A two-dimensional exciton with Rashba coupling in both bands

In effective atomic units, H = ½p² + (σ_xp_y − σ_yp_x) + 0.2(τ_xp_y − τ_yp_x) − 1/r describes the relative motion at zero total momentum, with Pauli matrices σ and τ for the two carriers and no exchange. Enclose E, the second level with J_z = L_z + (σ_z + τ_z)/2 = 0 and even parity under x → −x combined with σ_xτ_x, in the 2D continuum.

Bounds are rounded outwards (lower ones down, upper ones up), and each ε up to which W ≥ 0 is proved is rounded down. Gaps and percentages come from the printed numbers.

The mirror parity makes the two helicities equal, so the couplings add. Without the attraction, H₀ has in this sector the lowest band ½p² − √((1.2p_y)² + (1.2p_x)²). Its minimum is at |p| = 1.2, where the energy is E₀ = −1.2²/2 = −0.72. Below, a label (m, spin) stands for its normalized projection on the mirror sector, so that m = 0 with ↑↓ has the spinor (|↑↓⟩ + |↓↑⟩)/√2.

Giving 0.175p² to the attraction puts its second level in this sector, n = 3/2, at −(2/9)/0.35. Then the band of H₀ − 0.175p² starts at −1.2²/1.3 = −72/65. Together, E ≥ −1.7427.

To prove E ≥ ε, show that H − ε has at most one negative eigenvalue. For a share t of the kinetic energy, write H − ε = [t(p² + λ²)/2 − 1/r] + W. The bracket is diagonal in the Sturmians, which are Coulomb functions with the common exponent λ and ⟨1/r⟩ = 1. Its entries are tλn − 1, with n = radial nodes + |m| + ½, so only the first few are negative. If W ≥ 0, then W ≥ WP(PWP)⁻¹PW for any projector P (Aronszajn), and with P on a few Sturmians that leaves a finite matrix.

Now P takes all Sturmians with n ≤ N. The upper bound is Rayleigh–Ritz's in the same shells, with its own λ, and both are checked in interval arithmetic.
N | functions | λ | t | lower | upper | gap/binding | seconds, given λ
3/2 | 3 | 1.7 | 0.29 | −1.44 | −0.22 | 3.3 | 0.007
5/2 | 5 | 1.6 | 0.24 | −1.27 | −0.85 | 1.2 | 0.007
9/2 | 9 | 1.6 | 0.186 | −1.126 | −1.047 | 0.22 | 0.009
13/2 | 13 | 1.6 | 0.17 | −1.0917 | −1.0795 | 0.033 | 0.007
19/2 | 19 | 1.6 | 0.17 | −1.08536 | −1.08487 | 0.0013 | 0.008
27/2 | 27 | 1.6 | 0.17 | −1.0851372 | −1.0851319 | 1.5e-5 | 0.008
39/2 | 39 | 1.6 | 0.17 | −1.0851349149 | −1.0851349104 | 1.2e-8 | 0.01
The binding energy obeys 0.3651349104 ≤ E₀ − E ≤ 0.3651349149, and relative gaps use its lower end. The earlier lower bound falls short of the best upper one by 180% (shared kinetic energy).

At N = 27/2 and λ = 1.6, a small t leaves more Sturmians with tλn < 1, and a large t makes W ≥ 0 fail sooner:
t | 1/(tλ) | W ≥ 0 is proved up to ε = | lower
0.02 | 31.3 | −0.7603 | none found
0.04 | 15.6 | −0.8012 | none found
0.09 | 6.94 | −0.9065 | −1.085152
0.17 | 3.68 | −1.0851 | −1.0851372
0.34 | 1.84 | −1.5262 | −1.527

The best Ritz function's moments (uncertified) are ⟨1/r⟩ ≈ 0.632, ⟨r⟩ ≈ 2.16, ⟨σ_xp_y − σ_yp_x⟩ ≈ −1.28, ⟨τ_xp_y − τ_yp_x⟩ ≈ −1.28 and ⟨σ·τ⟩ ≈ 1.00. The weights of abs(m) = 0 and 1 are 0.5343 and 0.4657.

Other levels, bounded the same way:
sector | level | lower | upper | level − E ≥ | ≤
J_z = 0, odd mirror parity | 1 | −2.58498 | −2.58496 | −1.49985 | −1.49982
J_z = 1 | 1 | −2.95436 | −2.95430 | −1.86923 | −1.86916
J_z = 2 | 1 | −1.27028 | −1.27026 | −0.18515 | −0.18512
J_z = 0, even mirror parity | 1 | −3.22879 | −3.22874 | −2.14366 | −2.14360

Varying a factor on the coupling:
factor | E₀ | binding at least | at most
0.3 | −0.0648 | 0.26352 | 0.26353
0.7 | −0.3528 | 0.33016 | 0.33019
1 | −0.72 | 0.36513 | 0.36514
1.4 | −1.4112 | 0.39746 | 0.39747